He₂³⁺ at a bond length of 3: bounding the mean distance from a nucleus from both sides by a moment bootstrap

An electron moves around two fixed nuclei on the z axis: A, of charge 2, at z = −1.5, and B, of charge 2, at z = 1.5. Its distances are a from A and b from B. E is the ground-state energy. In atomic units, without the constant Coulomb energy between A and B,
  H = −∇²/2 + V, with V = −2/a − 2/b.
Take it as known from a trial state that E ≤ −2.71454. The trial state's other means are not bounds, however. The task is to bound the mean distance from a nucleus in the exact state, without a basis set.

Use the prolate spheroidal coordinates λ = (a + b)/3 and μ = (a − b)/3, and let p = λ² − μ², so that λ ≥ 1, −1 ≤ μ ≤ 1 and V = −8λ/(3p). The lowest state is unique and has no nodes, so it is a function of λ and μ that is even in μ. With Δ = ∇²,
  |∇λ|² = 4(λ² − 1)/(9p), |∇μ|² = 4(1 − μ²)/(9p), ∇λ·∇μ = 0, Δλ = 8λ/(9p), Δμ = −8μ/(9p).
The quantity to bound is the mean of O = 3λ/2. In the trial state, which comes from a large variational calculation, this mean is about 1.879 (computed).

Let ψ be the lowest state, ⟨X⟩ the mean of X with weight |ψ|², and g = ∇ ln ψ. For any function f, ⟨f(H − E)⟩ = 0, which after integrating by parts reads
  ⟨f|g|²/2 + f(V − E) − Δf/4⟩ = 0.
For any vector field Y, integrating by parts gives
  ⟨Y·g + div Y/2⟩ = 0,
where div(h∇v) = ∇h·∇v + hΔv. Here Y and ∇f must stay bounded near the charges, have no jumps, and grow at most like a power, so that no boundary term is left. The bootstrap keeps a few of these identities, forgets that they come from a wave function, and allows any probability distribution of the configuration and of g that satisfies them. The bound is the most extreme mean of any allowed distribution. An identity that this distribution already satisfies can't improve it alone. One that it violates may not either, if other distributions tie with it. To prove a bound, add the identities with multipliers, so that f and Y become sums. Completing the square in g gives
  ⟨f(V − E) − Δf/4 + div Y/2 − |Y|²/(2f)⟩ ≤ 0, provided that f ≥ 0.
As f ≥ 0, this stays true with E raised to −2.71454. Call the function in these brackets U. Then if O + U ≥ C everywhere, ⟨O⟩ ≥ C, and if O − U ≤ C everywhere, ⟨O⟩ ≤ C. “Proved” means that this was verified rigorously for all configurations by Bernstein subdivision. Proved bounds are rounded outwards. Limits are for ε → 0⁺, and a vanishing probability can still add to a mean that is large there. The distributions are rounded, so they meet even the kept identities only to within about 3% of their terms.

Each round scans a list of 26 simple identities for single additions, taking each f with its matching Y. It also looks for groups, by adding all the identities up to some degree and, if they gain, dropping the least useful in turn. It sets aside additions that gain too little, are numerically doubtful, or would bring more than 6 new identities or 14 in all. Of the rest it keeps the one with the largest estimate of ln(old gap/new gap)/(n + 1), even if another has a better bound. Here n is the number of identities added, and the gap is to the trial state's mean of O. Any other additions shown are picked afterwards, and only if their bounds are worse and don't nearly tie. The tests on the distributions also come afterwards, and play no part in the choice.

First the lower bound. Start with (1) and (2):
  (1) f = 1: ⟨|g|²⟩/2 − 8⟨λ/p⟩/3 − E = 0.
  (2) Y = ∇λ: ⟨∇λ·g⟩ + 4⟨λ/p⟩/9 = 0.
With f = 0.01 and Y = 0.1∇λ, ⟨O⟩ ≥ 1.54 is proved.

Round 1. Some of the candidate identities:
  (3) Y = μ²∇λ: ⟨μ²∇λ·g⟩ + 4⟨λμ²/p⟩/9 = 0.
  (4) f = λμ²: ⟨λμ²|g|²⟩/2 − 2⟨λ/p⟩/9 + 4⟨λμ²/p⟩/9 − 8⟨λ²μ²/p⟩/3 − E⟨λμ²⟩ = 0.
  (5) Y = λμ²∇λ: ⟨λμ²∇λ·g⟩ + 2⟨λ²μ²/p⟩/3 − 2⟨μ²/p⟩/9 = 0.
  (6) f = λ: ⟨λ|g|²⟩/2 − 2⟨λ/p⟩/9 − 8⟨λ²/p⟩/3 − E⟨λ⟩ = 0.
  (7) Y = λ∇λ: ⟨λ∇λ·g⟩ + 2⟨λ²/p⟩/3 − 2⟨1/p⟩/9 = 0.
  (8) Y = λμ∇μ: ⟨λμ∇μ·g⟩ + 2⟨λ/p⟩/9 − 2⟨λμ²/p⟩/3 = 0.
Adding identities to those kept so far would give (computed):
  (3): ⟨O⟩ ≥ 1.57
  (4) and (5): ⟨O⟩ ≥ 1.55
  (6) and (7): ⟨O⟩ ≥ 1.56
  (8): ⟨O⟩ ≥ 1.66
Keep (8). With f = 0.12 and Y = 0.6∇λ − 0.3λμ∇μ, ⟨O⟩ ≥ 1.65 is proved.
The allowed distribution with the smallest ⟨O⟩ is about this one (computed), which no wave function has:
  probability 1 at λ = 1.107, μ = 0.85 (0.39 from B), with g = −5∇λ + 2.35∇μ

Round 2. Some of the candidate identities, tested on this distribution with E = −2.71454:
  (9) Y = μ∇μ: ⟨μ∇μ·g⟩ + 2⟨1/p⟩/9 − 2⟨μ²/p⟩/3 = 0.
    Here the left side is 0.490 + 0.442 − 0.958 ≈ −0.026.
  (6) as above.
    Here the left side is 3.51 − 0.49 − 6.50 + 3.00 ≈ −0.48.
  (10) f = μ²: ⟨μ²|g|²⟩/2 − 2⟨1/p⟩/9 + 2⟨μ²/p⟩/3 − 8⟨λμ²/p⟩/3 − E⟨μ²⟩ = 0.
    Here the left side is 2.29 − 0.44 + 0.96 − 4.24 + 1.96 ≈ 0.53.
  (3) as above.
    Here the left side is −0.720 + 0.707 ≈ −0.013.
  (11) f = λ²: ⟨λ²|g|²⟩/2 + 2⟨1/p⟩/9 − 2⟨λ²/p⟩/3 − 8⟨λ³/p⟩/3 − E⟨λ²⟩ = 0.
    Here the left side is 3.88 + 0.44 − 1.62 − 7.19 + 3.33 ≈ −1.16.
  (7) as above.
    Here the left side is −1.10 + 1.62 − 0.44 ≈ 0.08.
Adding identities to those kept so far would give (computed):
  (3), (6), (9), (10) and (11): ⟨O⟩ ≥ 1.796
  (9): no gain (meaning under about 1% of what is left to gain)
  (6) and (7): ⟨O⟩ ≥ 1.696
  (3): no gain
Keep (3), (6), (9), (10) and (11). Leaving one of them out would give, for example (computed):
  (6), (9), (10) and (11) alone: ⟨O⟩ ≥ 1.763
  (3), (6), (9) and (10) alone: ⟨O⟩ ≥ 1.700
With f = 0.918 − 0.53λ + 0.1λ² + 0.3μ² and Y = (1.67 + 0.9μ²)∇λ + (−1.5μ − 0.2λμ)∇μ, ⟨O⟩ ≥ 1.793 is proved.
The allowed distribution with the smallest ⟨O⟩ is about this one (computed), which no wave function has:
  probability 0.513 at λ = 1.337, μ = 0.75 (0.88 from B), with g = −3.91∇λ + 2.38∇μ
  probability 0.35 at λ = 1, μ = 0.67 (between A and B, 0.50 from B), with g = −3.33∇λ + 1.83∇μ
  probability 0.13 at λ = 1.124, μ = 1 (on the axis, 0.19 from B), with g = −3.43∇λ + 2.3∇μ
  probability 0.007 at λ = 2.2, μ = 0 (in the midplane), with g = −7.08∇λ

Round 3. Some of the candidate identities, tested on this distribution with E = −2.71454:
  (12) f = λμ⁴: ⟨λμ⁴|g|²⟩/2 − 4⟨λμ²/p⟩/3 + 2⟨λμ⁴/p⟩ − 8⟨λ²μ⁴/p⟩/3 − E⟨λμ⁴⟩ = 0.
    Here the left side is 1.01 − 1.54 + 1.72 − 2.64 + 1.18 ≈ −0.27.
  (13) Y = λμ⁴∇λ: ⟨λμ⁴∇λ·g⟩ + 2⟨λ²μ⁴/p⟩/3 − 2⟨μ⁴/p⟩/9 = 0.
    Here the left side is −0.465 + 0.659 − 0.168 ≈ 0.026.
  (14) f = λ³: ⟨λ³|g|²⟩/2 + 2⟨λ/p⟩/3 − 4⟨λ³/p⟩/3 − 8⟨λ⁴/p⟩/3 − E⟨λ³⟩ = 0.
    Here the left side is 4.63 + 1.17 − 3.14 − 7.45 + 4.98 ≈ 0.19.
  (15) Y = λ³∇λ: ⟨λ³∇λ·g⟩ + 10⟨λ⁴/p⟩/9 − 2⟨λ²/p⟩/3 = 0.
    Here the left side is −1.84 + 3.11 − 1.34 ≈ −0.07.
  (16) Y = λ²μ∇μ: ⟨λ²μ∇μ·g⟩ + 2⟨λ²/p⟩/9 − 2⟨λ²μ²/p⟩/3 = 0.
    Here the left side is 0.451 + 0.448 − 0.886 ≈ 0.013.
  (7) as above.
    Here the left side is −1.03 + 1.34 − 0.34 ≈ −0.03.
Adding identities to those kept so far would give (computed):
  (12) and (13): ⟨O⟩ ≥ 1.825
  (14) and (15): ⟨O⟩ ≥ 1.798
  (16): ⟨O⟩ ≥ 1.798
  (7): ⟨O⟩ ≥ 1.803
Keep (12) and (13). Leaving one of them out would give, for example (computed):
  (13) alone: ⟨O⟩ ≥ 1.799
  (12) alone: ⟨O⟩ ≥ 1.804
With f = 1.308 − 0.57λ + 0.1λ² + 0.91μ² − 0.3λμ⁴ and Y = (2.811 + 2.5μ² − 0.8λμ⁴)∇λ + (−3.3μ − 0.24λμ)∇μ, ⟨O⟩ ≥ 1.822 is proved.
The allowed distribution with the smallest ⟨O⟩ is about this one (computed), which no wave function has:
  probability 0.559 at λ = 1.264, μ = 0.87 (0.59 from B), with g = −3.38∇λ + 2.57∇μ
  probability 0.33 at λ = 1.053, μ = 0.5 (0.83 from B), with g = −3.3∇λ + 1.73∇μ
  probability 0.048 at λ = 1, μ = 0.94 (between A and B, 0.090 from B), with g = −3.12∇λ + 2.36∇μ
  probability 0.047 at λ = 1.8, μ = 0 (in the midplane), with g = −4.64∇λ
  probability 0.016 at λ = 1.9, μ = 1 (on the axis, 1.4 from B), with g = −4.09∇λ + 4.06∇μ

Round 4. Some of the candidate identities, tested on this distribution with E = −2.71454:
  (7) as above.
    Here the left side is −0.99 + 1.31 − 0.33 ≈ −0.01.
  (4) as above.
    Here the left side is 1.43 − 0.38 + 0.49 − 3.46 + 1.89 ≈ −0.03.
  (5) as above.
    Here the left side is −0.643 + 0.865 − 0.216 ≈ 0.006.
  (17) Y = λ²∇λ: ⟨λ²∇λ·g⟩ + 8⟨λ³/p⟩/9 − 4⟨λ/p⟩/9 = 0.
    Here the left side is −1.34 + 2.07 − 0.75 ≈ −0.02.
  (18) Y = λμ³∇μ: ⟨λμ³∇μ·g⟩ + 2⟨λμ²/p⟩/3 − 10⟨λμ⁴/p⟩/9 = 0.
    Here the left side is 0.225 + 0.742 − 0.934 ≈ 0.033.
Adding identities to those kept so far would give (computed):
  (7): ⟨O⟩ ≥ 1.830
  (4) and (5): ⟨O⟩ ≥ 1.827
  (17): ⟨O⟩ ≥ 1.827
  (18): ⟨O⟩ ≥ 1.837
Keep (18). With f = 1.533 − 0.64λ + 0.12λ² + 0.74μ² − 0.4λμ⁴ and Y = (3.324 + 2μ² − 1.2λμ⁴)∇λ + (−3.8μ − 0.57λμ + 0.7λμ³)∇μ, ⟨O⟩ ≥ 1.835 is proved.

Now the upper bound. Start with (1) and (2).
No bound is found with these alone, so the search first adds (6) and (9).
With f = 0.56λ − 0.29 and Y = ∇λ − 1.3μ∇μ, ⟨O⟩ ≤ 2.1 is proved.
The allowed distribution with the largest ⟨O⟩ is about this one (computed), which no wave function has:
  probability 0.914 at λ = 1.215, μ = 0.87 (0.52 from B), with g = −2.56∇λ + 2.9∇μ
  probability 0.086 at λ = 3.3, μ = 1 (on the axis, 3.5 from B), with g = −0.642∇λ + 0.834∇μ

Round 1. Some of the candidate identities, tested on this distribution with E = −2.71454:
  (10) as above.
    Here the left side is 1.11 − 0.28 + 0.65 − 3.19 + 2.11 ≈ 0.40.
  (3) as above.
    Here the left side is −0.546 + 0.532 ≈ −0.014.
  (7) as above.
    Here the left side is −0.92 + 1.31 − 0.28 ≈ 0.11.
  (8) as above.
    Here the left side is 0.421 + 0.349 − 0.798 ≈ −0.028.
  (19) Y = μ³∇μ: ⟨μ³∇μ·g⟩ + 2⟨μ²/p⟩/3 − 10⟨μ⁴/p⟩/9 = 0.
    Here the left side is 0.262 + 0.647 − 0.818 ≈ 0.091.
Adding identities to those kept so far would give (computed):
  (3) and (10): ⟨O⟩ ≤ 2.023
  (7): ⟨O⟩ ≤ 2.056
  (8): no gain
  (19): ⟨O⟩ ≤ 2.052
Keep (3) and (10). Leaving one of them out would give, for example (computed):
  (3) alone: no gain
  (10) alone: ⟨O⟩ ≤ 2.056
With f = −0.243 + 0.56λ + 0.4μ² and Y = (1.3 + 0.9μ²)∇λ − 2.1μ∇μ, ⟨O⟩ ≤ 2.026 is proved.
The allowed distribution with the largest ⟨O⟩ is about this one (computed), which no wave function has:
  probability 0.758 at λ = 1.192, μ = 0.72 (0.71 from B), with g = −2.8∇λ + 2.39∇μ
  probability 0.21 at λ = 1.206, μ = 1 (on the axis, 0.31 from B), with g = −2.64∇λ + 2.52∇μ
  probability 0.032 at λ = 6, μ = 0 (in the midplane), with g = −0.417∇λ

Round 2. Some of the candidate identities, tested on this distribution with E = −2.71454:
  (7) as above.
    Here the left side is −0.86 + 1.27 − 0.29 ≈ 0.12.
  (5) as above.
    Here the left side is −0.569 + 0.861 − 0.199 ≈ 0.093.
  (11) as above.
    Here the left side is 2.12 + 0.29 − 1.27 − 6.47 + 6.88 ≈ 1.55.
  (17) as above.
    Here the left side is −1.19 + 2.16 − 0.70 ≈ 0.27.
  (14) as above.
    Here the left side is 2.7 + 1.0 − 3.2 − 10.2 + 23.2 ≈ 13.5.
  (15) as above.
    Here the left side is −2.42 + 4.25 − 1.27 ≈ 0.56.
Adding identities to those kept so far would give (computed):
  (7): ⟨O⟩ ≤ 1.971
  (5): ⟨O⟩ ≤ 1.970
  (11) and (17): ⟨O⟩ ≤ 1.952
  (14) and (15): ⟨O⟩ ≤ 1.941
Keep (14) and (15). Leaving one of them out would give, for example (computed):
  (14) alone: ⟨O⟩ ≤ 1.974
With f = 0.05 + 0.28λ + 0.44μ² + 0.086λ³ and Y = (1.27 + μ² + 0.3λ³)∇λ − 2.4μ∇μ, ⟨O⟩ ≤ 1.944 is proved.
The allowed distribution with the largest ⟨O⟩ is about this one (computed), which no wave function has:
  probability 0.37 at λ = 1.54, μ = 0.5 (1.6 from B), with g = −2.89∇λ + 1.33∇μ
  probability 0.33 at λ = 1.3, μ = 1 (on the axis, 0.45 from B), with g = −2.81∇λ + 2.3∇μ
  probability 0.3 at λ = 1, μ = 0.76 (between A and B, 0.36 from B), with g = −3.2∇λ + 2.72∇μ
  probability 0.058ε³ at λ = 1/ε + 1, μ = 0 (far away, in the midplane), with g = −3.49∇λ

Round 3. Some of the candidate identities, tested on this distribution with E = −2.71454:
  (20) f = μ⁴: ⟨μ⁴|g|²⟩/2 − 4⟨μ²/p⟩/3 + 20⟨μ⁴/p⟩/9 − 8⟨λμ⁴/p⟩/3 − E⟨μ⁴⟩ = 0.
    Here the left side is 0.77 − 1.24 + 1.61 − 2.33 + 1.23 ≈ 0.04.
  (21) Y = μ⁴∇λ: ⟨μ⁴∇λ·g⟩ + 4⟨λμ⁴/p⟩/9 = 0.
    Here the left side is −0.431 + 0.389 ≈ −0.042.
  (17) as above.
    Here the left side is −1.43 + 2.13 − 0.71 ≈ −0.01.
  (7) as above.
    Here the left side is −1.01 + 1.29 − 0.30 ≈ −0.02.
Adding identities to those kept so far would give (computed):
  (20) and (21): ⟨O⟩ ≤ 1.914
  (17): no gain
  (7): ⟨O⟩ ≤ 1.938
Keep (20) and (21). Leaving one of them out would give, for example (computed):
  (21) alone: ⟨O⟩ ≤ 1.937
  (20) alone: no gain
With f = 0.091 + 0.24λ + 0.785μ² + 0.115λ³ − 0.3μ⁴ and Y = (1.173 + 2.5μ² + 0.4λ³ − 1.3μ⁴)∇λ − 2.94μ∇μ, ⟨O⟩ ≤ 1.916 is proved.
The allowed distribution with the largest ⟨O⟩ is about this one (computed), which no wave function has:
  probability 0.453 at λ = 1.175, μ = 0.54 (0.95 from B), with g = −3.2∇λ + 2.08∇μ
  probability 0.45 at λ = 1.439, μ = 0.92 (0.78 from B), with g = −2.89∇λ + 2.2∇μ
  probability 0.091 at λ = 1, μ = 0.92 (between A and B, 0.12 from B), with g = −3.08∇λ + 3.02∇μ
  probability 0.006 at λ = 1, μ = 0.6 (between A and B, 0.60 from B), with g = −3.34∇λ + 2.56∇μ
  probability 0.1ε³ at λ = 1/ε + 1, μ = 1 (far away, on the axis, on the side of B), with g = −3.48∇λ

Round 4. Some of the candidate identities, tested on this distribution with E = −2.71454:
  (7) as above.
    Here the left side is −0.99 + 1.29 − 0.31 ≈ −0.01.
  (17) as above.
    Here the left side is −1.36 + 2.11 − 0.72 ≈ 0.03.
  (11) as above.
    Here the left side is 2.72 + 0.31 − 1.29 − 6.32 + 4.49 ≈ −0.09.
  (16) as above.
    Here the left side is 0.425 + 0.430 − 0.878 ≈ −0.023.
Adding identities to those kept so far would give (computed):
  (7): ⟨O⟩ ≤ 1.913
  (17): ⟨O⟩ ≤ 1.910
  (11) and (17): ⟨O⟩ ≤ 1.910
  (16): ⟨O⟩ ≤ 1.903
Keep (16). With f = −0.2942 + 0.22λ + 0.38μ² + 0.172λ³ − 0.16μ⁴ and Y = (−0.227 + 0.9μ² + 0.6λ³ − 0.07μ⁴)∇λ + (−0.02μ − λ²μ)∇μ, ⟨O⟩ ≤ 1.904 is proved.

Together, 1.835 ≤ ⟨O⟩ ≤ 1.904.